Bosons at fillings 1/2, 2 and 6 of the lowest Landau level, with V₀ = 1, V₂ = 0.1, V₄ = 0.1 and V₆ = 0.3

Spinless bosons on the infinite plane are confined to the lowest Landau level, with ν particles per flux quantum. A pair with relative angular momentum m costs Vₘ, with V₀ = 1, V₂ = 0.1, V₄ = 0.1 and V₆ = 0.3, and all others zero. We bound e, the least energy per particle, in this projected model.

Bounds are rounded outwards: lower ones down, and upper ones (the trial states' energies) up. Gaps and percentages come from the printed numbers.

The guiding centres Rⱼ have a structure factor s = ⟨|Σⱼ exp(ik·Rⱼ)|²⟩/N ≥ 0, averaged over angles and without the mean density's peak. Write x = k² and [f] = ∫s f exp(−x/2) dx. A particle has on average aₘ = 2ν − 2(−1)ᵐ + [Lₘ] ≥ 0 partners of relative angular momentum m, with Laguerre's Lₘ(x). The statistics make aₘ = 0 for odd m. With U = L₀ + 0.1L₂ + 0.1L₄ + 0.3L₆ = 3/2 − (12/5)x + (13/5)x² − (16/15)x³ + (23/120)x⁴ − (3/200)x⁵ + (1/2400)x⁶, e = ½ΣVₘaₘ = 1.5ν − 1.5 + [U]/2. Since s ≥ 0, any W ≤ U has [W] ≤ [U]. A certificate is a W whose moment the constraints bound from below. Interval arithmetic proves each inequality for all x > 0.

ν = 1/2.
W = 0.769L₀ − 0.145L₁ − 0.062L₃ + 0.061L₄ − 0.019L₅ + 0.29L₆ = 0.894 − 1.558x + 4.34x²/2 − 5.792x³/6 + 4.316x⁴/24 − 1.721x⁵/120 + 0.29x⁶/720 ≤ U

x | 0.5 | 1 | 2.1 | 4 | 6.7 | 10 | 14.9
U | 0.828 | 0.810 | 1.198 | 0.647 | 2.722 | 4.167 | 4.858
W | 0.548 | 0.707 | 1.198 | 0.602 | 2.719 | 3.925 | 4.791

So [W] = 2.692 − 1.788ν + 0.769a₀ + 0.061a₄ + 0.29a₆, and e ≥ −0.75 + 0.899 = 0.149.

ν = 2.
W = −0.21L₁ − 0.08L₃ − 0.06L₅ + 0.24L₆ = −0.11 − 0.69x + 2.76x²/2 − 4.12x³/6 + 3.3x⁴/24 − 1.38x⁵/120 + 0.24x⁶/720 ≤ U

x | 0.5 | 1 | 2 | 4 | 6.4 | 10 | 13.7
U | 0.828 | 0.810 | 1.180 | 0.647 | 2.151 | 4.167 | −18.54
W | −0.188 | 0.020 | 0.390 | 0.053 | 2.106 | 2.657 | −18.57

So [W] = 1.18 + 0.22ν + 0.24a₆, and e ≥ 1.5 + 0.81 = 2.31.

ν = 6.
W = −0.22L₁ − 0.07L₃ − 0.05L₅ + 0.23L₆ = −0.11 − 0.7x + 2.74x²/2 − 4.03x³/6 + 3.2x⁴/24 − 1.33x⁵/120 + 0.23x⁶/720 ≤ U

x | 0.5 | 1 | 2 | 4 | 6.2 | 13.3
U | 0.828 | 0.810 | 1.180 | 0.647 | 1.807 | −18.88
W | −0.193 | 0.011 | 0.396 | 0.116 | 1.760 | −19.58

So [W] = 1.14 + 0.22ν + 0.23a₆, and e ≥ 7.5 + 1.23 = 8.73.

From above, a condensate with one vortex in each cell of area 2π has e = νΣU(G²) exp(−G²/2), over all reciprocal vectors. The triangular lattice's first shells, of six each, have G² = 4π/√3 times 1, 3 and 4, where U = 3.882, 4226 and 52140. The table sums all shells, unrounded, and its rectangular lattice is the best of 93 shapes tried. Laughlin's 1/p state has aₘ = 0 for m < p, so its energy is at most the largest that the constraints then allow.

State | ν = 1/2 | ν = 2 | ν = 6
triangular vortex lattice | 1.376 | 5.51 | 16.52
square vortex lattice | 1.032 | 4.13 | 12.38
rectangular vortex lattice, sides 1 : √2.5 | 0.968 | 3.88 | 11.62
Laughlin fluid | 1.185 (1/2) | – | –
domains of Laughlin's 1/2 and a vortex lattice | – | 4.25 (lattice at ν = 9/4) | –

Optimized lower bounds follow, first from the pair constraints up to a given m, and last with one group of them left out.

Constraints | ν = 1/2 | ν = 2 | ν = 6 | Time
m ≤ 6 | 0.149 | 2.33 | 8.82 | 0.03 s
m ≤ 7 | 0.149 | 2.33 | 8.82 | 0.03 s
m ≤ 11 | 0.170 | 2.48 | 9.18 | 0.05 s
m ≤ 15 | 0.175 | 2.49 | 9.20 | 0.06 s
m ≤ 19 | 0.175 | 2.51 | 9.23 | 0.07 s
m ≤ 19 without the statistics' zeros | 0 | 1.37 | 6.86 | –
m ≤ 19 without aₘ ≥ 0 | −0.640 | 1.72 | 8.01 | –

With gaps relative to the best trial energy:
At ν = 1/2, 0.175 ≤ e ≤ 0.968 (82%).
At ν = 2, 2.51 ≤ e ≤ 3.88 (35%).
At ν = 6, 9.23 ≤ e ≤ 11.62 (21%).

The first amplitudes at the relaxations' optima are uncertified, and 0 means under 0.0005.

m | 0 | 2 | 4 | 6
ν = 1/2: aₘ with pair constraints | 0 | 3.52 | 0 | 0
in the best trial state | 1.29 | 2.02 | 3.10 | 0.44
ν = 2: aₘ with pair constraints | 3.18 | 11.97 | 6.41 | 0
in the best trial state | 5.17 | 8.09 | 12.39 | 1.75
ν = 6: aₘ with pair constraints | 12.86 | 32.34 | 23.63 | 0
in the best trial state | 15.51 | 24.26 | 37.18 | 5.24